Moment hierarchy for the spin-5/2 Heisenberg model on the stacked kagome lattice, J = (1, 1)

Spins 5/2 sit on the infinite stacked kagome lattice (identical layers directly above each other). Its 3D cell has three sites (A1 to A3), and A2(0,1,0) is A2 shifted by (0,1,0) cells. Each cell's nine bonds form two symmetry classes:
class 1, J₁ = 1: A1–A2, A1–A2(0,1,0), A1–A3, A1–A3(−1,1,0), A2–A3, A2–A3(−1,0,0) (in a layer, making sheets)
class 2, J₂ = 1: A1–A1(0,0,1), A2–A2(0,0,1), A3–A3(0,0,1) (between layers, making chains)
H = Σ J Sᵢ·Sⱼ counts each bond once, with ħ = 1. Bound the ground-state energy per site, e.

Bounds and proved ranges are rounded outwards (lower ends down, upper ends up), and a tiny safety margin can shift even round values. Gaps and percentages come from the printed numbers.

Let c₁, c₂ be the means of ⟨S·S⟩ over each class. Then e = 2c₁ + c₂. Adding angular momenta shows 2c₂ ≥ −15 on a two-arm star (A1, A1(0,0,1), A1(0,0,−1)) and 3c₁ ≥ −51/4 on a triangle (A1, A2, A3). Multiplying by 0.5 and 2/3 and summing gives e ≥ −16.0000.

Any state bounds e from above. These repeat a unit along the given cell vectors, perhaps with commuting or disjoint gates on top, so that interval arithmetic can evaluate them on the infinite lattice.
optimized unit | repeated by | e ≤
six unentangled spins | (1,0,0) (0,1,0) (0,0,2) | −12.5 + 10⁻⁶
six spins with 18 commuting gates exp(−iθSᶻSᶻ), one a bond, in local axes | (1,0,0) (0,1,0) (0,0,2) | −13.1522
one 6-site cluster | (1,0,0) (0,1,0) (0,0,2) | −12.8580
two 6-site clusters joined by six 2-site gates | (1,0,0) (0,1,2) (0,1,−2) | −13.0206

The matrix ⟨P†Q⟩ over any list of operators is positive semidefinite in every state. A ground state averaged over symmetries keeps its energy, so entries can be equated under translations and 24 point operations, and many vanish or coincide by spin symmetries and time reversal. Optimizing over the remaining entries, or moments, is a semidefinite program, whose dual certificate is verified in interval arithmetic. The list is centred on A1, with 1 included, and reach is the sum of an operator's sites' distances from the centre, in bonds. For example, with A1, A2, A1(0,0,1) as sites 0 to 2, the matrix's real part, summed over components, includes
P \ Q | S₀ | S₁ | S₂ | iS₀×S₁ | iS₀×S₂
S₀ | 35/4 | c₁ | c₂ | −c₁ | −c₂
S₁ | c₁ | 35/4 | ⟨S₁·S₂⟩ | c₁ | 0
S₂ | c₂ | ⟨S₁·S₂⟩ | 35/4 | 0 | c₂
iS₀×S₁ | −c₁ | c₁ | 0 | 1225/16 − c₁ − ⟨(S₀·S₁)²⟩ | (35/4)⟨S₁·S₂⟩ − Re⟨(S₀·S₁)(S₀·S₂)⟩
iS₀×S₂ | −c₂ | 0 | c₂ | (35/4)⟨S₁·S₂⟩ − Re⟨(S₀·S₁)(S₀·S₂)⟩ | 1225/16 − c₂ − ⟨(S₀·S₂)²⟩

rung | operators added (how many) | moments | e ≥ | relative gap to −13.1522 | uncertified c₁, c₂ | seconds
1 | Sᵢ to reach 1 (7) | 6 | −17.5001 | 33% | −4.38, −8.75 | <0.1
2 | Sᵢ to reach 3 (65) | 60 | −17.5001 | 33% | −4.38, −8.75 | <0.1
3 | Sᵢ·Sⱼ on bonds to reach 4 (42) | 129 | −17.5001 | 33% | −4.38, −8.75 | <0.1
4 | Sᵢ×Sⱼ on bonds to reach 5 (108) | 490 | −13.7623 | 4.6% | −3.50, −6.77 | 0.8
5 | rank-2 SᵢSⱼ on bonds to reach 4 (42) | 490 | −13.7621 | 4.6% | −3.50, −6.77 | 0.9
6 | products of spins two steps apart to reach 2 (93) | 1107 | −13.6994 | 4.2% | −3.49, −6.73 | 2
7 | three-spin products to reach 2 (60) | 1288 | −13.6185 | 3.5% | −3.44, −6.74 | 2
8 | Sᵢ to reach 4 (137); Sᵢ·Sⱼ on bonds to reach 8 (304); Sᵢ×Sⱼ on bonds to reach 6 (130); rank-2 SᵢSⱼ on bonds to reach 8 (304); products of spins two steps apart to reach 3 (141); three-spin products to reach 4 (260) | 6844 | −13.5588 | 3.1% | −3.42, −6.73 | 130
Rank 2 is the symmetric traceless part of the tensor product, and pairs two steps apart get all three products. Three-spin products live on connected triples, as Sᵢ(Sⱼ·Sₖ) and Sᵢ·(Sⱼ×Sₖ). The levels of a two-arm star require 2c₂ ≥ −15, but rungs 1, 2 and 3 have −17.50, −17.50 and −17.50. Rung 4 has −13.54. Here and below, a list inherits the bound of any list that it contains, where that is higher than its own solve gave.

Starting from rung 7's −13.6185, each group of operators is either dropped or extended by one shell, and the extensions' gains were used to choose rung 8:
operators | e ≥ if dropped | next reach (how many) | moments | e ≥ if extended
Sᵢ | −13.8387 | 4 (137) | 1765 | −13.6112
Sᵢ·Sⱼ on bonds | −13.6610 | 5 (108) | 1551 | −13.6167
Sᵢ×Sⱼ on bonds | −13.8906 | 6 (130) | 1458 | −13.6183
rank-2 SᵢSⱼ on bonds | −13.6185 | 5 (108) | 1551 | −13.6180
products of spins two steps apart | −13.6643 | 3 (141) | 1576 | −13.6153
three-spin products | −13.6994 | 3 (164) | 1978 | −13.5752
Dropping Sᵢ×Sⱼ on bonds costs most, 0.2721 or 58% of that rung's gap. Of the extensions that were run, that of three-spin products gains most, 0.0433 or 9.3% of that rung's gap.

Rung 8 raises the −16.0000 worked out above to −13.5588, with a separate certificate that isn't printed. So −13.5588 ≤ e ≤ −13.1522, which is 0.6522 to 1.0588 below the unentangled state's −12.5. Minimizing and maximizing a mean under rung 7 and e ≤ −13.1522 bounds it too.
symmetry-averaged mean | rung 8, uncertified | best trial state | proved range
c₁ | −3.415 | −3.288 | −3.653 to −3.002
c₂ | −6.728 | −6.575 | −7.148 to −5.846 (valid, but the solve stopped short)
S·S on A1–A2(0,0,1) (2 steps) | 3.054 | not run | 2.660 to 3.237
S·S on A1–A2(1,0,0) (2 steps) | 1.541 | not run | −3.371 to 6.230
S·S on A1–A1(1,0,0) (3 steps) | −0.990 | not run | ≥ −6.932
S·S on A1–A2(1,0,1) (3 steps) | −1.526 | not run | −6.450 to 3.396
S·S on A1–A1(1,0,1) (4 steps) | 0.982 | not run | not run

At other values of J₂, rung 7 and a state with commuting gates, its repeating unit and angles chosen afresh for each row, give these bounds, beside the rung's uncertified means:
J₂ | e ≥ | e ≤ | relative gap | c₁ | c₂ | S·S on A1–A2(0,0,1)
0.25 | −8.7680 | −8.3674 | 4.8% | −3.64 | −5.92 | 2.86
0.5 | −10.3184 | −9.9195 | 4.0% | −3.56 | −6.40 | 3.02
0.75 | −11.9476 | −11.5202 | 3.7% | −3.49 | −6.61 | 3.07
1.25 | −15.3155 | −14.8053 | 3.4% | −3.39 | −6.83 | 3.08
1.5 | −17.0307 | −16.4731 | 3.4% | −3.35 | −6.89 | 3.07
2 | −20.4979 | −19.8384 | 3.3% | −3.28 | −6.97 | 3.05